Hydrogen in a hard sphere with a transverse electric field and a magnetic field

In atomic units and without spin, H = ½(p + A)² − 1/r + 10x, with A = 4(−y, x, 0), in the continuum ball r < 1, with ψ = 0 at its wall. Enclose E, the lowest level with even parity in z. Levels are counted within that sector.

Bounds are rounded outwards (lower ones and floors down, upper ones up). Gaps come from the printed numbers.

Split off U = 10x + 8(x² + y²), which is at least −10 in the ball. The rest, including 4L_z, separates, and local energies bound its first levels:
level | orbital (m) | at least | with U = −10
1 | 1s | 2.37 | −7.63
2 | 2p (−1) | 4.22 | −5.78
3 | 3d (−2) | 6.96 | −3.04
4 | 4f (−3) | 10.89 | 0.89
5 | 2p (1) | 12.22 | 2.22
6 | 3d (0) | 14.96 | 4.96
7 | 5g (−4) | 16.03 | 6.03
8 | 2s | 16.57 | 6.57
9 | 4f (−1) | 18.89 | 8.89

Try f = (1 − r)Y(0, 0), where Y(ℓ, m) are normalized spherical harmonics with Condon–Shortley signs.
  xY(0, 0) = r[−(√6/6)Y(1, 1) + (√6/6)Y(1, −1)], and ⟨r⟩ = 1/2.
  (x² + y²)Y(0, 0) = r²[(2/3)Y(0, 0) − (2√5/15)Y(2, 0)], and ⟨r²⟩ = 2/7.
With ⟨½p²⟩ = 5 and ⟨1/r⟩ = 5/2, E ≤ 5 − 2.5 + 32/21 ≤ 4.03, and the variance is 18.06. Temple's bound E ≥ ⟨H⟩ − variance/(ρ − ⟨H⟩) needs a floor ρ under level 2 but above ⟨H⟩, and −5.78 is too low.

To raise it, replace U by sU − 10(1 − s), so that every level rises with s. A floor ρ for one level then stays valid at larger s. There, each negative root of (H − ρ)v = μ(H − ρ)²v in a basis gives a floor ρ + 1/μ for one of the levels below (Lehmann). With 455 polynomials, and each s chosen beforehand from their Ritz values:
s | floor used | new floors, from level 1 | seconds, given the matrices
0.15 | 8.89 for level 9 | −5.99, −3.95, −1.09, 2.91, 4.04, 6.68, 8.10, 8.33 | 0.6
0.25 | 8.10 for level 7 | −4.94, −2.76, 0.20, 4.25, 5.23, 7.80 | 0.08
0.45 | 7.80 for level 6 | −2.95, −0.43, 2.77, 6.94, 7.53 | 0.08
0.75 | 6.94 for level 4 | −0.13, 2.91, 6.53 | 0.08
1 | 6.53 for level 3 | 2.12, 5.58 | 0.08
With ρ = 5.58 as the floor for level 2, the single function f gives about 4.024 − 18.06/1.556, so E ≥ −8. Three orthogonal functions, each normalized, do better:
function | row of H | row of H² | coefficient
(1 − r)Y(0, 0) | 4.024, −2.182, 2.182 | 34.25, −47.10, 29.64 | 5
r(1 − r)Y(1, 1) | −2.182, 15.417, 0 | −47.10, 297.81, −8.33 | 1
r(1 − r)Y(1, −1) | 2.182, 0, 7.417 | 29.64, −8.33, 115.14 | −1
That mixture has ⟨H⟩ ≈ 79.794/27 ≈ 2.955, ⟨H²⟩ ≈ 518.46/27 ≈ 19.20 and variance 10.5, so −1.1 ≤ E ≤ 3.0.

Lehmann's lower bound is Temple's for the best mixture. Here it and Ritz's upper bound use polynomials in r, x, y and z that vanish at the wall, and Δ ≈ 3.46 is the distance to level 2.
degree | functions | Lehmann from 5.58 | Ritz | gap/Δ | seconds, given the matrices
1 | 1 | −8 | 5 | 3.8 | 0.004
2 | 4 | 0.9 | 2.6 | 0.49 | 0.003
3 | 10 | 1.96 | 2.22 | 0.075 | 0.003
4 | 20 | 2.085 | 2.137 | 0.015 | 0.004
5 | 35 | 2.1227 | 2.1264 | 0.0011 | 0.004
7 | 84 | 2.125123 | 2.125216 | 2.7e-5 | 0.01
9 | 165 | 2.12521072 | 2.12521140 | 2.0e-7 | 0.02
The first floor, −5.78, is below E itself.

The best function has ⟨x⟩ ≈ −0.280 (f has 0) and ⟨x² + y²⟩ ≈ 0.209 (f has 0.190), and its largest weights are 0.6829 on Y(0, 0), 0.2572 on Y(1, −1), 0.0369 on Y(2, −2), 0.0199 on Y(1, 1) and 0.0025 on Y(3, −3) (uncertified).

Scaling the applied fields:
factor | steps in s | level 2's floor before | after | lower | upper
0.1 | 1 | 6.82 | 7.33 | 2.3730 | 2.3731
0.3 | 2 | 4.02 | 7.16 | 2.3642 | 2.3643
0.7 | 3 | −1.58 | 6.14 | 2.2856 | 2.2857
1 | 5 | −5.78 | 5.58 | 2.1252 | 2.1253
1.3 | 6 | −9.98 | 3.02 | 1.8435 | 1.8436